One electron on the bare nuclei of nitromethane

The 7 nuclei of CH₃NO₂ are fixed by this idealized Z-matrix, in bohr and degrees:
C1
N2 C1 2.8
O3 N2 2.35 C1 117
O4 N2 2.35 C1 117 O3 180
H5 C1 2.05 N2 108 O3 −30
H6 C1 2.05 N2 108 O3 −150
H7 C1 2.05 N2 107 O3 90
One nonrelativistic electron in ℝ³ has H = −½Δ − Σ Zᵢ/rᵢ in atomic units. We enclose the deepest levels of this ion, CH₃NO₂³¹⁺.

Bounds are rounded outwards (lower ones down, upper ones up). Percentages come from the printed numbers.

Near a nucleus Z, the other 6 attract by Φ + U₁ + U₂ + …, where the multipole Uₗ has the angular mean square (Mₗrˡ)²/(2l+1), so M₁ is the field. Its 1s level should be near e = −Z²/2 − Φ. Distances are shown rounded, but all sums use them unrounded.
C1: Φ = 7/2.8 + 2×8/4.40 + 3×1/2.05 ≈ 7.602, so e ≈ −25.602. The fields, 0.89 from N2, 0.41 from O3, 0.41 from O4, 0.24 from H5 and 2 more, combine to M₁ = 1.40; M₂ = 0.319 and M₃ = 0.228.
N2: Φ = 6/2.8 + 2×8/2.35 + 2×1/3.95 + 1/3.92 ≈ 9.713, so e ≈ −34.213. The fields, 1.4 from O3, 1.4 from O4, 0.77 from C1, 0.065 from H7 and 2 more, combine to M₁ = 0.382; M₂ = 0.850 and M₃ = 0.497.
O3 and O4: Φ = 6/4.40 + 7/2.35 + 8/4.19 + 1/4.62 + 1/5.96 + 1/5.31 ≈ 6.826, so e ≈ −38.826. The fields at O3, 1.3 from N2, 0.46 from O4, 0.31 from C1, 0.047 from H5 and 2 more, combine to M₁ = 2.01; M₂ = 0.657 and M₃ = 0.244.

Cutting space into disjoint balls and their exterior, with Neumann conditions, lowers every level. For a nucleus alone in a ball of radius d, the slopes of hydrogen's regular s and p solutions at Zd give floors, in units of Z²: O (d = 1) has its first two levels above −0.501×64 and −0.159×64; N (d = 0.8) has its first two levels above −0.503×49 and −0.181×49; C (d = 0.9) has its first two levels above −0.504×36 and −0.183×36; H (d = 0.6) has no level under −2.557. In N2's ball the others attract by at most Σ Z/(distance − 0.8) ≈ 6/2 + 2×8/1.55 + 2×1/3.15 + 1/3.12, which rounds up to 14.3. The exterior's potential is harmonic, so it is lowest on some ball's surface. For each ball, here are that attraction, the floors under its first two levels, and the floor under the potential on its surface.
ball | others | first | second | surface
C1 | 10.9 | −29.1 | −17.5 | −17.6
N2 | 14.3 | −39.0 | −23.2 | −23.1
O3, O4 | 10.2 | −42.3 | −20.4 | −18.2
H5 (the worst H) | 10.5 | −13.1 | – | −12.2
So at most 4 levels lie under ρ = −23.2, set by N2's second level, and the ground energy is at least −42.3, against −512 for the united atom.

With that count, Temple's lower bound lies about σ²/(−23.2 − e) under the energy of a trial function with variance σ². A plain 1s has σ² ≈ M₁²/Z² + 9M₂²/2Z⁴ + 45M₃²/Z⁶. The factor 1 + Σ Uₗ(1/(lZ²) + r/((l+1)Z)), over l ≤ L, cancels those multipoles and gains about 9M₁²/4Z⁴ + 15M₂²/2Z⁶ + 525M₃²/8Z⁸.
C1: σ² ≈ 1.40²/36 + 0.319²/288 + 0.228²/1037 ≈ 0.055, and with every remainder bounded it is at most 0.056, costing 0.056/2.40 = 0.023. Polarizing gains 0.0034 + 1.6×10⁻⁵ + 2.0×10⁻⁶, and leaves σ² ≤ 0.00081, 0.00020, 0.00013 for L = 1, 2, 3.
N2: σ² ≈ 0.382²/49 + 0.850²/534 + 0.497²/2614 ≈ 0.0044, and with every remainder bounded it is at most 0.0045, costing 0.0045/11.0 = 0.00041. Polarizing gains 0.00014 + 4.6×10⁻⁵ + 2.8×10⁻⁶, and leaves σ² ≤ 0.0015, 0.00012, 6.3×10⁻⁶ for L = 1, 2, 3.
O3 and O4: σ² ≈ 2.01²/64 + 0.657²/910 + 0.244²/5825 ≈ 0.064, and with every remainder bounded it is at most 0.064, costing 0.064/15.6 = 0.0041. Polarizing gains 0.0022 + 1.2×10⁻⁵ + 2.3×10⁻⁷, and leaves σ² ≤ 0.00070, 5.6×10⁻⁵, 4.1×10⁻⁵ for L = 1, 2, 3.

Lehmann's method treats the 4 functions together: if (H−λ)(H−ρ) is negative on the span of m of them, m levels lie between λ and ρ. Terms between sites are bounded by Cauchy–Schwarz. This and Ritz's upper bounds take 0.4 s of interval arithmetic. The table has each level's enclosure without polarization, its widths before rounding as L grows, and the best enclosure.
level | near | L=0 | widths at L=1, 2, 3 | best | width/Φ
1 | O3/O4 | [−38.8302, −38.8260] | 4×10⁻⁵, 3×10⁻⁶, 2×10⁻⁶ | [−38.828286, −38.828283] | 4×10⁻⁵%
2 | O3/O4 | [−38.8302, −38.8260] | 4×10⁻⁵, 3×10⁻⁶, 2×10⁻⁶ | [−38.828286, −38.828283] | 4×10⁻⁵%
3 | N2 | [−34.21315, −34.21273] | 0.0001, 1×10⁻⁵, 6×10⁻⁷ | [−34.2129188, −34.2129181] | 7×10⁻⁶%
4 | C1 | [−25.626, −25.601] | 0.0003, 8×10⁻⁵, 5×10⁻⁵ | [−25.60545, −25.60539] | 0.0008%

O3 and O4, 4.19 apart, have an element of H − e of at most 3×10⁻⁸ between their functions. Levels 1 and 2 aren't resolved, and differ by at most 3.0×10⁻⁶. To more digits C1's e is in [−25.6019389, −25.6019388], so level 4 lies between 0.00345 and 0.00352 below it. The balls' −42.3 was 8.9% too low.